Lower bounds from spin-reflection positivity for a 12-site piece of the square lattice in the Hubbard model

The sites, with one orbital each, lie on a square grid:

 1   2   3
 4   5   6   7
     8   9  10
    11  12

The 16 nearest-neighbour bonds are 1–2–3, 4–5–6–7, 8–9–10, 11–12, 1–4, 2–5, 3–6, 5–8, 6–9, 7–10, 8–11 and 9–12. The Hamiltonian is H = −t Σ hᵢⱼ + U Σ nᵢ↑nᵢ↓, where hᵢⱼ = Σσ (c†ᵢσ cⱼσ + h.c.) hops along a bond. Here t = 1 and U = 4, so energies are in units of t.

E(M) is the lowest energy of this finite lattice model with 12 electrons and Sᶻ = M, that is, with total spin at least M. We certify these energies and the spin gap.

Bounds are rounded outwards (lower ones down, upper ones up), unless marked ≈. Differences and percentages come from the printed numbers, and errors marked < are rounded up.

Sites 1, 3, 5, 7, 9 and 11 form one sublattice, against six in the other, and we start from half the difference, M = 0. Exchange particles and holes for the down spins, with a sign on one sublattice. A state becomes a 924×924 matrix W, indexed by the occupations a of six up electrons and b of six down holes. H acts as L(W) = TW + WT + D∘W, where T is the spinless hopping, ∘ multiplies entries, and D(a, b) = 24 − 4a·b. The cross term is minus a Gram matrix.

Replacing a Hermitian W by |W| can't raise that term and changes no other, so some lowest state has W₀ ⪰ 0 (Lieb). If W ≻ 0 and L(W) ⪰ eW, then E(0) tr(W₀W) = tr(W₀L(W)) ≥ e tr(W₀W). This matrix form of Barta's bound needs only 924×924 factorizations for 853,776 amplitudes. The one-electron levels are ±2.955, ±2.005, ±1.504, ±0.792, ±0.601 and 0 (twice). W = 1 has L(W) = 2T, so the lowest six give e ≈ 2×(−7.857) = −15.714. The best determinant found gives −6.78543 and a converged Lanczos vector −7.77960. Errors below are measured from the latter, as shares of the correlation energy between the two, 0.99417.

The matrix exp(−βT) is a projected spin-density-wave state, and multiplying its entries by exp(−gD), a Gutzwiller factor, keeps it positive. With tr W² = 1 and δ = 10⁻⁷ added to the diagonal, the largest e and the Rayleigh quotient bracket E(0) (a dash is below −100):

β | g = 0 | g = 0.05 | g = 0.1 | g = 0.2 | g = 0.3
0.3 | [−9.8, −6.3] | [−10.5, −5.8] | [−11.1, −5.2] | [−12.3, −3.8] | [−13.3, −2.7]
0.5 | [−31, −7.06] | [−9.8, −7.07] | [−9.5, −6.7] | [−10.9, −5.4] | [−12.1, −4.1]
0.7 | [−98, −6.81] | [−20, −7.30] | [−8.74, −7.33] | [−10.0, −6.4] | [−11.4, −5.0]
1.5 | [–, −5.3] | [−51, −6.5] | [−20, −7.30] | [−10.6, −7.40] | [−10.8, −6.3]
3 | [–, −4.4] | [−67, −5.8] | [−32, −6.78] | [−20, −7.29] | [−16.5, −6.4]
10 | [–, −4.2] | [–, −5.6] | [–, −6.5] | [–, −7.11] | [–, −6.4]

The best lower bound here, at β = 0.7 and g = 0.1, errs by 97%, and the best upper bound, at β = 1.5 and g = 0.2, by 38%. Lanczos vectors grown from W = 1 needn't be positive, so δ is tuned for their lower bounds.

steps | least eigenvalue of W | δ | E(0) ≥ | error | E(0) ≤ | error
4 | −0.02 | 0.03 | −10.21 | 244% | −6.790 | 100%
8 | −0.003 | 0.03 | −9.25 | 148% | −7.597 | 18%
12 | −0.003 | 0.03 | −10.60 | 284% | −7.745 | 3.5%
16 | −2×10⁻⁴ | 0.003 | −8.72 | 95% | −7.7754 | 0.42%
24 | 2×10⁻⁵ | 3×10⁻⁴ | −8.11 | 33% | −7.77957 | 0.0030%
32 | 2×10⁻⁵ | 3×10⁻⁵ | −7.794 | 1.4% | −7.77960 | <0.002%

After 104 Lanczos steps, W's eigenvalues begin 0.500, 0.496, 0.212, 0.211 and 0.184. With δ = 10⁻⁹ it proves −7.77961 ≤ E(0) ≤ −7.77960, in 11 s. Other sectors go the same way.

M | size of W | free electrons | E(M) ≥ | E(M) ≤ | E(M) − E(M − 1)
0 | 924 | −15.714 | −7.7797 | −7.7796 | –
1 | 792 | −15.714 | −7.5647 | −7.5646 | [0.2149, 0.2151]
2 | 495 | −14.512 | −7.0292 | −7.0291 | [0.5354, 0.5356]
3 | 220 | −12.928 | −6.2291 | −6.2289 | [0.8000, 0.8003]
4 | 66 | −9.920 | −4.8947 | −4.8946 | [1.3342, 1.3345]
5 | 12 | −5.910 | −2.9717 | −2.9716 | [1.9229, 1.9231]
6 | 1 | 0.000 | 0.0000 | 0.0000 | [2.9716, 2.9717]

So the ground state is a singlet, and the lowest state of higher spin is 0.2149 to 0.2151 above it, against 0.000 for free electrons.